A one-dimensional mixture of three Bose gases with contact repulsion

Spinless particles fill an infinite line, with ħ = 1, total density 1 and pair potentials λc δ(x − x′). We bound the ground-state energy per particle, E, at λ = 0.05, 0.2, 1 and 2.

Species | Density | Mass | c with A | c with B | c with C
A (boson) | 0.3 | 1 | 5 | 2 | 4
B (boson) | 0.1 | 1 | 2 | 4 | 2
C (boson) | 0.6 | 1 | 4 | 2 | 6

Bounds on E and e(γ) are rounded outwards (lower ones down, upper ones up). Gaps come from the printed numbers.

A Lieb–Liniger gas of density n, inverse mass μ and coupling g has the energy density μn³e(γ)/2, with γ = g/(μn). Here e rises from γ at weak coupling to π²/3, and is enclosed from its integral equation, at the unrounded γ. The lowest state of any symmetry is bosonic, so this is a lower bound for any set of species that share μ and g. Split H into such pieces, where the μ's of those that hold a species add to at most its 1/mass, and the g's of those that hold a pair to at most its λc. The pieces' energies add to a lower bound.

λ | Piece | n | μ | g | γ | e(γ) ≥ | Energy
0.05 | ABC | 1 | 0.4 | 0.1 | 0.250 | 0.20097 | 0.040194
0.05 | AC | 0.9 | 0.35 | 0.1 | 0.317 | 0.24803 | 0.031642
0.05 | A | 0.3 | 0.25 | 0.05 | 0.667 | 0.46405 | 0.001566
0.05 | B | 0.1 | 0.6 | 0.1 | 1.67 | 0.92835 | 0.000279
0.05 | C | 0.6 | 0.25 | 0.1 | 0.667 | 0.46405 | 0.012529
So E ≥ 0.08621.
0.2 | ABC | 1 | 0.42 | 0.4 | 0.952 | 0.6156 | 0.12928
0.2 | AC | 0.9 | 0.36 | 0.4 | 1.23 | 0.7489 | 0.09827
0.2 | A | 0.3 | 0.22 | 0.2 | 3.03 | 1.359 | 0.00404
0.2 | B | 0.1 | 0.58 | 0.4 | 6.90 | 2.030 | 0.00059
0.2 | C | 0.6 | 0.22 | 0.4 | 3.03 | 1.359 | 0.03229
So E ≥ 0.2644.
1 | ABC | 1 | 0.53 | 2 | 3.77 | 1.536 | 0.4070
1 | AC | 0.9 | 0.42 | 2 | 5.29 | 1.815 | 0.2779
1 | A | 0.3 | 0.05 | 1 | 66.7 | 3.101 | 0.0021
1 | B | 0.1 | 0.47 | 2 | 42.6 | 3.001 | 0.0007
1 | C | 0.6 | 0.05 | 2 | 66.7 | 3.101 | 0.0167
So E ≥ 0.704.
2 | ABC | 1 | 0.58 | 4 | 6.90 | 2.030 | 0.5887
2 | AC | 0.9 | 0.42 | 4 | 10.6 | 2.350 | 0.3598
2 | B | 0.1 | 0.42 | 4 | 95.2 | 3.155 | 0.0007
So E ≥ 0.949. Unused coupling: AA 2, CC 4.

From above, a group of species shares one Lieb–Liniger wavefunction, with μ averaged over its particles and g over its pairs. Groups that overlap are independent, and add the mean field λc n n′ for each two of their species.

λ | Group | n | μ | g | γ | e(γ) ≤ | Energy
0.05 | AC | 0.9 | 1 | 0.25 | 0.278 | 0.22063 | 0.080420
0.05 | B | 0.1 | 1 | 0.2 | 2.00 | 1.0504 | 0.000525
Mean field adds 0.009000, so E ≤ 0.08995.
0.2 | AC | 0.9 | 1 | 1 | 1.11 | 0.6925 | 0.25242
0.2 | B | 0.1 | 1 | 0.8 | 8.00 | 2.147 | 0.00107
Mean field adds 0.03600, so E ≤ 0.2895.
1 | ABC | 1 | 1 | 4.45 | 4.45 | 1.673 | 0.8365
So E ≤ 0.837.
2 | ABC | 1 | 1 | 8.9 | 8.90 | 2.227 | 1.1135
So E ≤ 1.114.

Method | λ = 0.05 | λ = 0.2 | λ = 1 | λ = 2
E ≥, pieces of one species (0.02 s per λ) | 0.04753 | 0.1338 | 0.286 | 0.335
E ≥, pieces of up to two species (0.06 s) | 0.08450 | 0.2567 | 0.643 | 0.818
E ≥, pieces of up to three species (0.06 s) | 0.08621 | 0.2644 | 0.704 | 0.949
E ≤, all independent | 0.09255 | 0.3139 | 1.187 | 2.136
E ≤, one group | 0.09058 | 0.2921 | 0.837 | 1.114
E ≤, all apart | 0.10881 | 0.3416 | 0.919 | 1.184
E ≤, best grouping | 0.08995 | 0.2895 | 0.837 | 1.114
best gap/upper bound | 4.2% | 8.7% | 16% | 15%